Charge transfer with four strictly correlated electrons on 8 sites of a triangular lattice

A finite lattice model has four electrons, at most one per site. Along two unit vectors at 60°, the sites are A (3,0), B (4,0), C (2,1), D (3,1), E (1,2), F (2,2), G (0,3), H (1,3):

     A B
    C D
   E F
  G H

The Coulomb pair energy 60/r is rounded to w = 60, 35, 30, 23, 20, 17 at squared distances r² = 1, 3, 4, 7, 9, 13. For 0 ≤ x ≤ 0.8 the mean occupations are ρ = A 0.8 − x, B 0.2 + x, C 0.1 + x, D 0.3, E 0.5, F 0.6, G 0.5, H 1 − x. A plan is a mixture of configurations (lists of occupied sites) with these means, and V(x) is the least mean repulsion of any plan.

The pair energies are
   B  C  D  E  F  G  H
A 60 60 60 30 35 20 23
B    35 60 23 30 17 20
C       60 60 60 30 35
D          35 60 23 30
E             60 60 60
F                35 60
G                   60

Lower bounds. For a potential u on the sites, let c be the least of repulsion minus summed u over the 70 configurations. Averaging over a plan gives V(x) ≥ c + Σ u_i ρ_i(x), a line of slope u_B + u_C − u_A − u_H. Each u below is optimal at the stated x, and a configuration that attains c is in brackets.
1. At x = 0, u = (15, 0, 31, 22, 49, 52, 14, 42) has c = 216 − 106 = 110 (ABEH) and Σuρ = 126.4 − 26x, so V ≥ 236.4 − 26x.
2. At x = 0.8, u = (20, 10, 55, 50, 61, 45, 0, 10) has c = 228 − 131 = 97 (ADEG) and Σuρ = 106 + 35x, so V ≥ 203 + 35x.
3. Lines 1 and 2 cross at x ≈ 0.55, where u = (13, 3, 43, 38, 61, 63, 0, 28) has c = 238 − 140 = 98 (ABEF) and Σuρ = 123 + 5x, so V ≥ 221 + 5x.
4. Lines 1 and 3 cross at x ≈ 0.50, where u = (15, 0, 32, 22, 50, 52, 14, 42) has c = 216 − 107 = 109 (ABEH) and Σuρ = 127 − 25x, so V ≥ 236 − 25x.

Upper bounds. At both ends, and wherever the highest line changes, a plan attains it:
x = 0: 0.4 AFGH + 0.3 ADEH + 0.1 AEFH + 0.1 BCGH + 0.1 BEFH costs 0.4·233 + 0.3·238 + 0.1·268 + 0.1·197 + 0.1·253 = 236.4.
Lines 1 and 4, x = 0.4: 0.4 BCFG + 0.3 ADEH + 0.1 AEFH + 0.1 BCGH + 0.1 BEFH costs 0.4·207 + 0.3·238 + 0.1·268 + 0.1·197 + 0.1·253 = 226.
Lines 4 and 3, x = 15/30 = 0.5: 0.5 BCFG + 0.3 ADEH + 0.1 BCEH + 0.1 BEFH costs 0.5·207 + 0.3·238 + 0.1·233 + 0.1·253 = 223.5.
Lines 3 and 2, x = 18/30 = 0.6: 0.5 BCFG + 0.2 ADEH + 0.1 BCEF + 0.1 BCEH + 0.1 BDEH costs 0.5·207 + 0.2·238 + 0.1·268 + 0.1·233 + 0.1·228 = 224.
x = 0.8: 0.5 BCFG + 0.2 BCDE + 0.1 BCEF + 0.1 BCEH + 0.1 BDEH costs 0.5·207 + 0.2·273 + 0.1·268 + 0.1·233 + 0.1·228 = 231.
Mixing neighbouring plans attains it in between, so V is exact throughout. Its greatest sag below its end-to-end chord is 9.53, and relative to that the largest gap was 17% with 2 lines and 1.0% with 3.

At a kink two potentials are optimal, so their difference stops a combination of counts n from fluctuating:
x | slope | in every optimal plan
0.4 | −26 → −25 | n(CE) = 1
0.5 | −25 → 5 | 5n(D) − 8n(B) − 13n(A) − 25n(GH) = −33, and also n(BD) = 1
0.6 | 5 → 35 | 30n(CD) + 25n(AB) + 18n(EG) = 73, and also n(CD) = 1
For any bias b between −25 and 5, V(x) − bx is least at x = 0.5.